Which excitation classes a density-matrix bound needs: aluminium trichloride (AlCl₃) with Al–Cl1 at 3 Å, (8e, 8o)

The model geometry is planar D3h, with these bond lengths in Å: each Al–Cl 2.08. From there Al–Cl1 is set to 3 Å, the pieces moving rigidly. H is the Coulomb Hamiltonian of 8 electrons in the 8 natural orbitals of a ¹A₁ CASSCF/def2-SVP solution, with 28 inner orbitals (13 a₁, 2 a₂, 4 b₁, 9 b₂) kept full. This finite model is defined by its integrals in double precision, and its lower bounds say nothing about the continuum.

Orbitals (C2v labels; main atomic weights; outer means beyond the valence shells):
1 (b₁): π(Al–Cl2, Al–Cl3); Cl2/Cl3 3p 89%, Al 3p 10%
2 (a₁): σ(Al–Cl2, Al–Cl3); Cl2/Cl3 3p 74%, Al 3s 14%
3 (b₂): σ(Al–Cl2, Al–Cl3); Cl2/Cl3 3p 85%
4 (a₁): σ(Al–Cl1); Cl1 3p 72%, Al 3p 14%
5 (a₁): σ*(Al–Cl1); Al 3s 35%, Cl1 3p 27%, Al 3p 25%
6 (a₁): partly outer
7 (b₂): outer
8 (b₁): partly outer

The determinant Φ with occupations |22220000⟩ lies at −1620.0267 hartree. E is H's lowest singlet eigenvalue, in millihartree (mEh) from there, and −E will be called the correlation energy. If operators are sorted by whether each index is filled or empty in Φ, which classes tighten the lower bound?

Energy bounds are rounded outwards (lower ones down, upper ones up). The gaps and percentages that follow come from the printed numbers.

⟨H⟩ is linear in the one- and two-electron density matrices (the moments), so its minimum under conditions that every state obeys is a lower bound, here certified in interval arithmetic. The minimizing moments are called the optimum. With annihilators a, occupations n = a†a and their total N, ⟨B†B⟩ ≥ 0 for any linear combination B of monomials aa (D), a†a† (Q) or a†a (G). For aaa (T1) or a†aa (T2), the three-electron terms cancel in ⟨B†B + BB†⟩ ≥ 0. The moments are spin-invariant, and obey the sum rules ⟨X(N − 8)⟩ = ⟨XS_z⟩ = 0 for X = 1 or a†a.

Full CI (492 ¹A₁ functions) gives a state Ψ with the leading weights |22220000⟩ 0.939, |22202000⟩ 0.043, |21120110⟩ 0.0045, |11220101⟩ 0.0019, |12120011⟩ 0.0018, |22020200⟩ 0.0013 and occupations 1.994, 1.985, 1.985, 1.912, 0.090, 0.014, 0.012, 0.007. Ψ proves E ≤ −52.9435 and is numerically exact, so a lower bound's gap to that is its own slack. DQG gives E ≥ −56.28 in 0.1 s, a gap of 3.3365 mEh, or 6.3% of the correlation energy.

Write o for an annihilator on the filled orbitals 1, 2, 3 and 4, and v for one on the empty 5, 6, 7 and 8. The column Φ has ⟨B†B⟩, or ⟨B†B + BB†⟩, in Φ for a monomial B on distinct spin orbitals. Moments are uncertified. Barring one class of monomials from the B of DQG gives:
class | monomials | Φ | E ≥ without it | factor on the gap
oo (D) | C(8,2) = 28 | 1 | −58.39 | ×1.63
ov (D) | 8×8 = 64 | 0 | −56.99 | ×1.21
vv (D) | C(8,2) = 28 | 0 | −58.58 | ×1.69
o†o† (Q) | C(8,2) = 28 | 0 | −58.33 | ×1.61
o†v† (Q) | 8×8 = 64 | 0 | −56.56 | ×1.08
v†v† (Q) | C(8,2) = 28 | 1 | −58.18 | ×1.57
o†o (G) | 8×8 = 64 | 0 | −66.67 | ×4.11
o†v (G) | 8×8 = 64 | 0 | −153.8 | ×30.2
v†o (G) | 8×8 = 64 | 1 | −153.8 | ×30.2
v†v (G) | 8×8 = 64 | 0 | −68.80 | ×4.75

Without vv, the optimum violates D, for example on orbitals 4 [σ(Al–Cl1)], 5 [σ*(Al–Cl1)] and 7 [outer]. Take B₁ = a₄↓a₄↑, B₂ = a₅↓a₅↑ and B₃ = a₇↓a₇↑.
rounded mean of | Ψ | optimum
B₁†B₁ = n₄↑n₄↓ | 0.956 | 0.954
B₂†B₂ = n₅↑n₅↓ | 0.044 | 0.044
B₃†B₃ = n₇↑n₇↓ | 0.002 | 0.003
B₁†B₂ = a†₄↑a†₄↓a₅↓a₅↑ | −0.203 | −0.205
B₁†B₃ = a†₄↑a†₄↓a₇↓a₇↑ | 0.000 | −0.008
B₂†B₃ = a†₅↑a†₅↓a₇↓a₇↑ | 0.001 | −0.008
For B = B₁ + 4B₂ + 3B₃, the last column gives ⟨B†B⟩ = 0.954 + 16×0.044 + 9×0.003 − 8×0.205 − 6×0.008 − 24×0.008 = −0.195, against 0.078 in Ψ.

Without o†o†, the optimum violates Q, for example on orbitals 4 [σ(Al–Cl1)] and 5 [σ*(Al–Cl1)]. Take B₁ = a†₅↑a†₅↓ and B₂ = a†₄↑a†₄↓.
rounded mean of | Ψ | optimum
B₁†B₁ = (1−n₅↑)(1−n₅↓) = 1 − n₅↑ − n₅↓ + n₅↑n₅↓ | 0.953 | 0.949
B₂†B₂ = (1−n₄↑)(1−n₄↓) = 1 − n₄↑ − n₄↓ + n₄↑n₄↓ | 0.044 | 0.038
B₁†B₂ = a₅↓a₅↑a†₄↑a†₄↓ = a†₄↑a†₄↓a₅↓a₅↑ | −0.203 | −0.204
In the last column the cross term's size exceeds the Cauchy–Schwarz limit √(0.949×0.038) = 0.190. For B = B₁ + 4B₂, ⟨B†B⟩ = 0.949 + 16×0.038 − 8×0.204 = −0.075, against 0.033 in Ψ.

Without o†v, the optimum violates G, for example on orbitals 2 [σ(Al–Cl2, Al–Cl3)], 4 [σ(Al–Cl1)], 5 [σ*(Al–Cl1)] and 6 [partly outer]. Take B₁ = a†₅↑a₄↑, B₂ = a†₄↓a₅↓ and B₃ = a†₂↑a₆↑.
rounded mean of | Ψ | optimum
B₁†B₁ = n₄↑(1−n₅↑) = n₄↑ − n₄↑n₅↑ | 0.955 | 0.952
B₂†B₂ = (1−n₄↓)n₅↓ = n₅↓ − n₄↓n₅↓ | 0.044 | 0.048
B₃†B₃ = (1−n₂↑)n₆↑ = n₆↑ − n₂↑n₆↑ | 0.004 | 0.027
B₁†B₂ = a†₄↑a₅↑a†₄↓a₅↓ = a†₄↑a†₄↓a₅↓a₅↑ | −0.203 | −0.208
B₁†B₃ = a†₄↑a₅↑a†₂↑a₆↑ = −a†₂↑a†₄↑a₆↑a₅↑ | 0.010 | 0.156
B₂†B₃ = a†₅↓a₄↓a†₂↑a₆↑ = −a†₂↑a†₅↓a₆↑a₄↓ | −0.003 | 0.003
For B = B₁ + 2B₂ − 2B₃, the last column gives ⟨B†B⟩ = 0.952 + 4×0.048 + 4×0.027 − 4×0.208 − 4×0.156 − 8×0.003 = −0.228, against 0.319 in Ψ.

Now add one three-index class to DQG. An eigenvalue is the least value of a condition's mean square over B with coefficients of norm 1, here at the DQG optimum (– if above −10⁻⁵).
class | monomials | Φ | eigenvalue | E ≥ | gap closed
ooo (T1) | C(8,3) = 56 | 1 | – | −56.28 | 0%
oov (T1) | C(8,2)×8 = 224 | 0 | −0.0024 | −55.07 | 36%
ovv (T1) | 8×C(8,2) = 224 | 0 | −0.0020 | −54.903 | 41%
vvv (T1) | C(8,3) = 56 | 1 | – | −56.28 | 0%
o†oo (T2) | 8×C(8,2) = 224 | 0 | −0.0011 | −56.22 | 1.8%
o†ov (T2) | 8×8×8 = 512 | 0 | −0.0022 | −55.21 | 32%
o†vv (T2) | 8×C(8,2) = 224 | 1 | – | −56.28 | 0%
v†oo (T2) | 8×C(8,2) = 224 | 1 | – | −56.28 | 0%
v†ov (T2) | 8×8×8 = 512 | 0 | −0.0023 | −54.95 | 40%
v†vv (T2) | 8×C(8,2) = 224 | 0 | −0.0012 | −56.17 | 3.3%

Within ovv, the DQG optimum violates T1, for example on orbitals 2, 3 [σ(Al–Cl2, Al–Cl3)], 5 [σ*(Al–Cl1)], 6 [partly outer] and 7 [outer]. Take B₁ = a₇↑a₆↑a₃↑ and B₂ = a₆↑a₅↑a₂↑ (braces are anticommutators).
rounded mean of | Ψ | DQG
{B₁†, B₁} = n₃↑n₆↑n₇↑ + (1−n₃↑)(1−n₆↑)(1−n₇↑) = 1 − n₃↑ − n₆↑ − n₇↑ + n₃↑n₆↑ + n₃↑n₇↑ + n₆↑n₇↑ | 0.0009 | 0.0009
{B₂†, B₂} = n₂↑n₅↑n₆↑ + (1−n₂↑)(1−n₅↑)(1−n₆↑) | 0.0026 | 0.0001
{B₁†, B₂} = −[n₆↑ + (1−n₆↑)]a†₃↑a†₇↑a₅↑a₂↑ = −a†₃↑a†₇↑a₅↑a₂↑ | 0.0010 | 0.0013
In the last column the cross term's size exceeds the Cauchy–Schwarz limit √(0.0009×0.0001) = 0.0003. For B = B₁ − B₂, ⟨B†B + BB†⟩ = 0.0009 + 0.0001 − 2×0.0013 = −0.0016, against 0.0015 in Ψ. Alone, this 2×2 block gives E ≥ −56.24, closing 1.2% of the gap.

Two classes in the same B also bring their cross terms. The best six of the 21 pairs within T1 or T2:
pair | their separate shares | E ≥ | gap closed
o†ov with v†vv | 32% and 3.3% | −54.095 | 65%
o†oo with v†ov | 1.8% and 40% | −54.280 | 60%
o†vv with v†ov | 0% and 40% | −54.290 | 60%
oov with vvv | 36% and 0% | −54.393 | 57%
oov with ovv | 36% and 41% | −54.404 | 56%
ovv with ooo | 41% and 0% | −54.484 | 54%

Across o†ov and v†vv, the DQG optimum violates T2, for example on orbitals 1 [π(Al–Cl2, Al–Cl3)], 3 [σ(Al–Cl2, Al–Cl3)], 7 [outer] and 8 [partly outer]. Take B₁ = a†₈↓a₈↑a₇↓ and B₂ = a†₃↑a₈↑a₁↑.
rounded mean of | Ψ | DQG
{B₁†, B₁} = n₇↓n₈↑(1−n₈↓) + (1−n₇↓)(1−n₈↑)n₈↓ = n₈↓ + n₇↓n₈↑ − n₇↓n₈↓ − n₈↑n₈↓ | 0.0021 | 0.0011
{B₂†, B₂} = n₁↑(1−n₃↑)n₈↑ + (1−n₁↑)n₃↑(1−n₈↑) | 0.0005 | 0.0003
{B₁†, B₂} = [n₈↑ + (1−n₈↑)]a†₃↑a†₇↓a₈↓a₁↑ = a†₃↑a†₇↓a₈↓a₁↑ | 0.0005 | 0.0014
In the last column the cross term's size exceeds the Cauchy–Schwarz limit √(0.0011×0.0003) = 0.0006. For B = B₁ − B₂, ⟨B†B + BB†⟩ = 0.0011 + 0.0003 − 2×0.0014 = −0.0014, against 0.0016 in Ψ. Alone, this 2×2 block gives E ≥ −56.21, closing 2.1% of the gap.

Across o†oo and v†ov, the DQG optimum violates T2, for example on orbitals 1 [π(Al–Cl2, Al–Cl3)], 3 [σ(Al–Cl2, Al–Cl3)], 7 [outer] and 8 [partly outer]. Take B₁ = a†₁↓a₃↓a₁↑ and B₂ = a†₇↑a₈↑a₁↑.
rounded mean of | Ψ | DQG
{B₁†, B₁} = n₁↑(1−n₁↓)n₃↓ + (1−n₁↑)n₁↓(1−n₃↓) = n₁↓ − n₁↑n₁↓ + n₁↑n₃↓ − n₁↓n₃↓ | 0.0021 | 0.0021
{B₂†, B₂} = n₁↑(1−n₇↑)n₈↑ + (1−n₁↑)n₇↑(1−n₈↑) | 0.0009 | 0.0003
{B₁†, B₂} = [n₁↑ + (1−n₁↑)]a†₃↓a†₇↑a₈↑a₁↓ = a†₃↓a†₇↑a₈↑a₁↓ | 0.0005 | 0.0014
In the last column the cross term's size exceeds the Cauchy–Schwarz limit √(0.0021×0.0003) = 0.0008. For B = B₁ − 2B₂, ⟨B†B + BB†⟩ = 0.0021 + 4×0.0003 − 4×0.0014 = −0.0023, against 0.0037 in Ψ. Alone, this 2×2 block gives E ≥ −56.25, closing 0.9% of the gap.

From the best pair, classes are added according to the eigenvalue that they expose at the last optimum.
added | eigenvalue | spin-adapted operators | E ≥ | gap over −E | DQG gap closed | seconds
o†ov, v†vv | −0.0034 | 280 | −54.095 | 2.2% | 65% | 0.3
v†oo | −0.0012 | 368 | −53.519 | 1.1% | 83% | 0.4
v†ov | −0.00059 | 560 | −53.227 | 0.54% | 92% | 0.8
o†oo | −0.00011 | 648 | −53.0885 | 0.27% | 96% | 1.2
o†vv | −0.00011 | 736 | −52.9885 | 0.085% | 99% | 1.4
ooo, oov, ovv, vvv | not calculated | 960 | −52.9885 | 0.085% | 99% | 1.6

With 29% of the operators, o†ov and v†vv bring 66% of what all of T1 and T2 bring.